Weighted clusters for the SU(5) Heisenberg model on the Union Jack lattice, J = (1, 0.6)

SU(5) spins, each with five colours, sit on the infinite Union Jack lattice (the dual of the tiling 4.8²). Its 2D cell has two sites (A, B), and A(1,0) is A shifted by (1,0) cells. Each cell's six bonds form two symmetry classes:
class 1, J₁ = 1: A–A(1,0), A–A(0,1) (making a connected net)
class 2, J₂ = 0.6: A–B, A–B(1,0), A–B(0,−1), A–B(1,−1) (making a connected net)
H = Σ J Pᵢⱼ counts each bond once. Pᵢⱼ swaps two sites' colours. Bound the ground-state energy per site, e.

Bounds are rounded outwards (lower ones down, upper ones up), and a tiny safety margin can shift even round values. Gaps and percentages come from the printed numbers.

Let p₁, p₂ be the means of ⟨P⟩ over each class. Then e = p₁ + 1.2 p₂. The contents of Young diagrams with at most five rows show p₂ ≥ −1 on a bond and 4p₁ + 4p₂ ≥ −4 on an eight-arm star. Multiplying by 0.2 and 0.25 and summing gives e ≥ −1.2000.

Any state bounds e from above. These repeat a unit along the given cell vectors, perhaps with commuting or disjoint gates on top, so that interval arithmetic can evaluate them on the infinite lattice.
optimized unit | repeated by | e ≤
four unentangled spins | (1,1) (1,−1) | 10⁻⁶
one 6-site cluster | (1,1) (1,−2) | −0.6442
one 6-site cluster joined by two 2-site gates | (1,1) (1,−2) | −0.6515

For Anderson's cluster bound, spread one cell's total couplings, 2 for p₁ and 2.4 for p₂, over the matching terms in a cluster, to make an operator W. Averaged over its symmetry copies, ⟨W⟩ = 2e in the ground state, so e ≥ λ/2 for its lowest eigenvalue λ. The weights can be tuned, and other terms added with weights that cancel over equivalent places, since neither changes that average. These are four of 28 clusters tried with tuned weights, each the best trade-off of bound and simplicity in its size range, except III, picked as a weaker contrast:
I, a class-1 bond with two of its twelve neighbours: A, A(1,0), B(1,0), B(1,−1)
II, B with its four neighbours and two further sites: B, A(−1,1), A, A(−1,0), A(0,1), B(−1,0), B(0,1)
III, A with six of its eight neighbours: A, B, B(0,−1), A(0,1), A(0,−1), B(1,0), B(1,−1)
IV, A with its eight neighbours: A, B, B(1,0), B(0,−1), B(1,−1), A(1,0), A(−1,0), A(0,1), A(0,−1)

The table has certified lower bounds on e, with the number of free weights in brackets. The gap is from a row's best bound to the best trial state's energy, relative to 1.0915, that state's depth below the infinite-temperature energy 0.44.
cluster | sites | bonds by class | equal weights | tuned weights | added pair terms | added three-site terms | gap | seconds
I | 4 | 1+4 | −2.2001 | none free | none free | none free | 142% | <0.1
II | 7 | 4+8 | −1.6316 | −1.5213 (5) | −1.5177 (7) | −1.5177 (16) | 79% | 0.7
III | 7 | 2+8 | −1.7450 | −1.6001 (1) | −1.6001 (2) | −1.6001 (4) | 87% | 0.6
IV | 9 | 4+12 | −1.4233 | −1.1307 (1) | none free | not run | 44% | 1
On IV, tuned weights close 38% of the gap from −1.4233 and added pair terms none.

Number the sites of IV from 1 to 9. Each row's terms share its weight evenly.
for | terms | equal weight | mean in a ground state of that W | tuned weight
p₁ | 1–6, 1–7, 1–8, 1–9 | 2 | −0.594 | 2
p₂ | 1–2, 1–3, 1–4, 1–5 | 0.8 | −0.383 | 2.27
p₂ | 2–7, 2–8, 3–6, 3–8, 4–7, 4–9, 5–6, 5–9 | 1.6 | −0.845 | 0.13
Equal weights let p₂ be −0.845 on 2–7 but −0.383 on the equivalent 1–2. Tuning gives these two terms the weights 0.016 and 0.57, and both means become −0.660 in a mixture of the tuned W's lowest states. For the Young diagrams [3,2,2,1,1], [4,2,1,1,1], [3,3,1,1,1], [2,2,2,2,1], [5,1,1,1,1], W's lowest levels are −2.2614, −2.2570, −2.2563, −2.2513, −2.2203, and no other sector goes below the least of them. With these rounded weights, interval Cholesky factorization proves W ≥ −2.2615, so e ≥ −1.1308. The table's −1.1307 comes from a separate certificate, with the weights tuned to seven decimals.

The best lower bound is the table's entry for IV with tuned weights, whose certificate isn't printed. So −1.1307 ≤ e ≤ −0.6515, which is 0.6515 to 1.1307 below the unentangled state's 0.
uncertified mean | optimum of cluster IV | best trial state | difference × coefficient in e
p₁ | −0.3382 | −0.1800 | 0.1582
p₂ | −0.6604 | −0.3930 | 0.3209
The last column adds up to 0.4791, which differs from cluster IV's gap of 0.4792 owing to rounding.

Retuning cluster II, without added terms, at other values of J₂ gives these bounds, beside its uncertified means:
J₂ | e ≥ | p₁ | p₂
0 | −1.0001 | −1.00 | 0.00
0.2 | −1.1334 | −1.00 | −0.33
0.4 | −1.2861 | −0.90 | −0.49
0.8 | −1.8032 | −0.64 | −0.73
1 | −2.0973 | −0.62 | −0.74
1.4 | −2.6944 | −0.59 | −0.75
Used as a trial state at another J₂, the original ground state has energy e + (2p₂)(J₂ − 0.6), which can't be below that row's bound. Since e ≤ −0.6515, J₂ = 0 gives p₂ ≤ (−1.0001 + 0.6515)/(−1.2) ≤ 0.291.